Lowest level of a polyomino of 14 squares with repulsive, free and hard walls

· · · A B ·
· C D E F G
H I J K L ·
M · · · N ·

In the union of these 14 unit squares, a particle has the energy ∫|∇ψ|² + ∮αψ², so that ∂ψ/∂n + αψ = 0 on the boundary. Here α = ∞ (hard, ψ = 0) along the left of HM, the bottom of N and the right of B; α = 0 (free, or Neumann) along the top of H, the top of AB and the right of LN; and α = 0.5 on every other wall. Bound the lowest eigenvalue λ, in the continuum. Then bound the probabilities of some well-occupied squares.

Bounds, including those on probabilities, are rounded outwards (lower ones down, upper ones up). Gaps and the probabilities' ranges come from the printed bounds.

Along a straight run of squares, the energy per unit probability is at least the lowest level of an interval with the same length and end coefficients.

direction | runs | length | α at the ends | level ≥
along x | AB | 2 | 0.5, ∞ | 1.028
along x | CDEFG | 5 | 0.5, 0.5 | 0.138
along x | HIJKL | 5 | 0, ∞ | 0.098
along x | M | 1 | 0.5, ∞ | 3.373
along x | N | 1 | 0, 0.5 | 0.426
along y | AEK | 3 | 0, 0.5 | 0.108
along y | BFLN | 4 | 0, ∞ | 0.154
along y | CI, DJ | 2 | 0.5, 0.5 | 0.426
along y | G | 1 | 0.5, 0.5 | 0.921
along y | HM | 2 | 0, 0.5 | 0.185

No square's two runs are cheaper than K's, so slicing gives λ ≥ 0.206.

From above, try a piecewise bilinear ψ with these corner values:

 ·  ·  · 12 12  0  ·
 · 10 14 16 14  0  4
 0 11 17 19 16 10  2
 0  6 13 15 11 10  ·
 0  1  ·  ·  0  0  ·

Summed over A to N, ∫|∇ψ|² = (64 + 1024 + 178 + 78 + 76 + 880 + 264 + 496 + 376 + 120 + 196 + 136 + 136 + 664)/6 = 2344/3 and ∫ψ² = (6592 + 2032 + 6172 + 9840 + 9544 + 4024 + 672 + 892 + 5158 + 9276 + 8470 + 5032 + 172 + 1324)/36 = 17300/9. The integral of ψ² is 3751/3 where α = 0.5. So λ ≤ 25317/34600 ≤ 0.7318.

Hersch's method gives each shared edge its own number p, and adds p∫ψ² over that edge to the energy on one side and −p∫ψ² on the other, which changes nothing in total. Each square then separates into intervals with these Robin coefficients at their ends (α at walls), and λ is at least the lowest square's level. The table gives each interval's two coefficients and its ground state, with rounded constants and coordinates measured within the square, and adds up the exact levels, each rounded down.

square | x ends: ground state | y ends: ground state | level ≥
A | (0.5, 0.45): cos(0.937x − 0.49) | (−0.24, 0): cosh(0.510(1−y)) | 0.878 − 0.261 = 0.617
B | (−0.45, ∞): sin(1.22(1−x)) | (−0.68, 0): cosh(0.930(1−y)) | 1.479 − 0.866 = 0.613
C | (0.5, −0.3): sin(0.216x + 0.41) | (0.12, 0.5): cos(0.748y − 0.16) | 0.046 + 0.559 = 0.605
D | (0.3, −0.12): cos(0.368x − 0.68) | (0.04, 0.5): cos(0.687y − 0.058) | 0.135 + 0.472 = 0.607
E | (0.12, 0.23): cos(0.581x − 0.20) | (0.05, 0.24): cos(0.524y − 0.095) | 0.337 + 0.274 = 0.611
F | (−0.23, 0.54): cos(0.410x + 0.51) | (−0.09, 0.68): cos(0.663y + 0.13) | 0.168 + 0.439 = 0.607
G | (−0.54, 0.5): cosh(0.560(1−x) + 1.4) | (0.5, 0.5): cos(0.960y − 0.48) | −0.315 + 0.921 = 0.606
H | (∞, −1.13): sinh(0.633x) | (1.6, 0): cos(1.01(1−y)) | −0.401 + 1.016 = 0.615
I | (1.13, −0.33): sin(0.579x + 0.47) | (0.5, −0.12): cos(0.532y − 0.75) | 0.335 + 0.283 = 0.618
J | (0.33, −0.06): cos(0.479x − 0.60) | (0.5, −0.04): cos(0.617y − 0.68) | 0.229 + 0.380 = 0.609
K | (0.06, 0.19): cos(0.491x − 0.12) | (0.5, −0.05): cos(0.607y − 0.69) | 0.240 + 0.368 = 0.608
L | (−0.19, 0): cosh(0.450(1−x)) | (0.93, 0.09): cos(0.901y − 0.80) | −0.203 + 0.811 = 0.608
M | (∞, 0.5): sin(1.84x) | (0.5, −1.6): cosh(1.66y + 0.31) | 3.373 − 2.766 = 0.607
N | (0.5, 0): cos(0.653(1−x)) | (∞, −0.93): sin(0.455y) | 0.426 + 0.207 = 0.633

Hence λ ≥ 0.605, set by C. Subdividing tightens this. Each row below uses the optimal p on its grid for the lower bound, and Rayleigh–Ritz with piecewise biquadratic functions for the upper one. Graded parts grow as 1:3:5:… from both ends.

parts per side | numbers p | functions | lower | upper | gap/upper | time
1 | 17 | 68 | 0.611 | 0.667 | 8.4% | 5 ms
2 equal | 90 | 250 | 0.624 | 0.660 | 5.5% | 10 ms
4 graded | 404 | 950 | 0.637 | 0.653 | 2.5% | 30 ms
8 graded | 1704 | 3694 | 0.6441 | 0.6503 | 0.95% | 90 ms
16 graded | 6992 | 14558 | 0.6468 | 0.6494 | 0.40% | 0.5 s

Add a potential ±v where the ground state has probability P. As a trial state it gives λ(±v) ≤ λ ± vP, so with λ ≤ 0.6494, Hersch's lower bounds on λ(+v) and λ(−v) confine P.

place | v | λ(+v) ≥ | λ(−v) ≥ | proved range of P | best trial state
E | 0.5 | 0.7113 | 0.5709 | 12.3% to 15.7% | 14.0%
D | 0.5 | 0.7035 | 0.5752 | 10.8% to 14.9% | 12.9%
K | 0.5 | 0.7039 | 0.5764 | 10.9% to 14.6% | 12.7%
J | 0.5 | 0.6997 | 0.5781 | 10.0% to 14.3% | 12.2%